Quantum energy of scalar vibrations on a three-dimensional net with coordination 6 and 8 at T = 1/4

The infinite net has sites A, B and C in each cell (r₁,r₂,r₃). The bonds are A–B, A–B(1,0,0), A–B(1,1,0), A–B(1,0,−1), A–C, A–C(0,1,−1), B–C, B–C(0,1,0), B–C(0,0,−1), B–C(0,1,−1) and their translates, where a bare letter means cell 0. Each site has one displacement u, with mass 1. Bonds have energy ½κ(u − u′)², with κ = 1 on every bond. With ħ and Boltzmann's constant 1, bound W, the excess of the quantum over the classical mean energy per mode.

Bounds are rounded outwards (lower ones down, upper ones up), and the gaps between them come from the printed numbers.

W is the mean of g = T(y coth y − 1), y = 2√x, over the eigenvalues x = ω² of D, the matrix of force constants. As a sum of 2Tx/(x + ν²) over Matsubara frequencies ν, g(x) has derivatives of alternating sign. The absolute entries of D map the site weights (2, 3, 2) to (28, 40, 28), at most 14 times as much, so x ≤ 14.

Summing the squares in a row of Dᵏ gives the diagonal of D²ᵏ.
At A, D²: 6² + 6×1² = 42; D⁴: 42² + 3×14² + 12² + 2×11² + 3² + 2×2² + 27×1² = 2782; D⁶: 328² + 165² + 2×164² + 121² + 2×100² + 59² + 2×39² + 4×20² + 3×19² + 6×18² + 4×17² + 8×16² + 2×14² + 8² + 4×5² + 10×3² + 18×2² + 26×1² = 238340.
At B, D²: 8² + 8×1² = 72; D⁴: 72² + 5×14² + 2×13² + 12² + 4×3² + 2×2² + 20×1² = 6710; D⁶: 684² + 2×166² + 165² + 2×164² + 2×146² + 121² + 4×64² + 2×44² + 2×20² + 7×19² + 6×18² + 17² + 4×16² + 8² + 12×5² + 7×3² + 18×2² + 27×1² = 688624.
At C, D²: 6² + 6×1² = 42; D⁴: 42² + 2×14² + 2×13² + 2×11² + 3² + 8×2² + 15×1² = 2792.

For k = 0, 1, …, the moments mₖ = ⟨xᵏ⟩ begin 1, 20/3, 52, 1340/3, 12284/3, 39320, 390900, 11975704/3. The means of (14 − x)xᵏ begin 22/3, 124/3, 844/3, 6476/3, 54016/3, 159580.

A Gauss, Radau or Lobatto rule replaces the spectrum by a few weighted nodes with the same moments up to order K, fixing none, one or both ends of x's range as nodes. The others are the roots of a polynomial that is orthogonal under the weight which vanishes at those ends. The rule integrates a Hermite interpolant of g, whose remainder has one sign, so rules with a node at 0 give lower bounds and the others upper bounds.
K = 1: Lobatto gives (11/21) g(0) + (10/21) g(14), so W ≥ 0.771.
   Gauss gives g(20/3), so W ≤ 1.042.
K = 2: Radau gives (17/117) g(0) + (100/117) g(39/5), so W ≥ 0.979.
   Radau gives (121/138) g(62/11) + (17/138) g(14) ≈ 0.822 + 0.200, so W ≤ 1.022.
K = 3: Lobatto gives (19/211) g(0) + 0.8442 g(211/31) + (44/669) g(14) ≈ 0 + 0.8902 + 0.1066, so W ≥ 0.996.
   Gauss, from the roots of 17x² − 225x + 616, gives 0.4911 g(3.868) + 0.5089 g(9.367) ≈ 0.361 + 0.652, so W ≤ 1.013.
K = 4: Radau, from the roots of 77x² − 1145x + 3772, gives (107/2829) g(0) + 0.5782 g(4.926) + 0.38399 g(9.9437) ≈ 0 + 0.4973 + 0.5094, so W ≥ 1.0067.
   Radau, from the roots of 399x² − 4727x + 11336, gives 0.38217 g(3.3395) + 0.59340 g(8.5076) + 0.024427 g(14) ≈ 0.2541 + 0.7171 + 0.0396, so W ≤ 1.0108.
K = 5: Lobatto, from the roots of 5668x² − 77015x + 228183, gives 0.02650 g(0) + 0.48883 g(4.3652) + 0.4715 g(9.222) + 0.01318 g(14) ≈ 0 + 0.38869 + 0.59805 + 0.02136, so W ≥ 1.0081.
   Gauss, from the roots of 856x³ − 16715x² + 94691x − 144440, gives 0.2099 g(2.457) + 0.54015 g(6.4945) + 0.24991 g(10.576) ≈ 0.1127 + 0.5533 + 0.3439, so W ≤ 1.0099.
K = 6: Radau, from the roots of 36110x³ − 784474x² + 5174575x − 9980689, gives 0.01473 g(0) + 0.31784 g(3.4337) + 0.482766 g(7.37224) + 0.184659 g(10.9186) ≈ 0 + 0.21538 + 0.53473 + 0.25892, so W ≥ 1.00903.
   Radau, from the roots of 126979x³ − 2273891x² + 11610557x − 15584594, gives 0.156587 g(2.11461) + 0.50555 g(5.8195) + 0.3319475 g(9.973512) + 0.0059157 g(14) ≈ 0.075385 + 0.483476 + 0.441176 + 0.009588, so W ≤ 1.00963.

Gaps are relative to the last row's midpoint, W ≈ 1.01, and some odd K are skipped.
K | W ≥ | W ≤ | gap/W
6 | 1.00903 | 1.00963 | 0.059%
7 | 1.00919 | 1.00946 | 0.027%
8 | 1.009315 | 1.009414 | 0.0098%
10 | 1.009363 | 1.009379 | 0.0016%
12 | 1.0093700 | 1.0093728 | 0.00028%
14 | 1.00937122 | 1.00937170 | 4.8×10⁻⁵%
These rules and 16 exact moments took 0.1 s. The Wigner–Kirkwood series begins 20/9 − 208/45 + 8576/567 − 786176/14175 ≈ −42.74, with growing terms. At K = 8, knowing only x ≤ 28 gives W ≤ 1.009433, and having no ceiling W ≤ 1.009451, which multiply the gap by 1.2 and 1.4.

The derivatives of √x and ln x alternate too, so the K = 14 rules put the zero-point energy per mode at 1.25799 ≤ ⟨ω⟩/2 ≤ 1.25823. For the classical free energy T⟨ln(ω/T)⟩ they give only the upper bound 0.5692, since the lower rule has a node at ω = 0.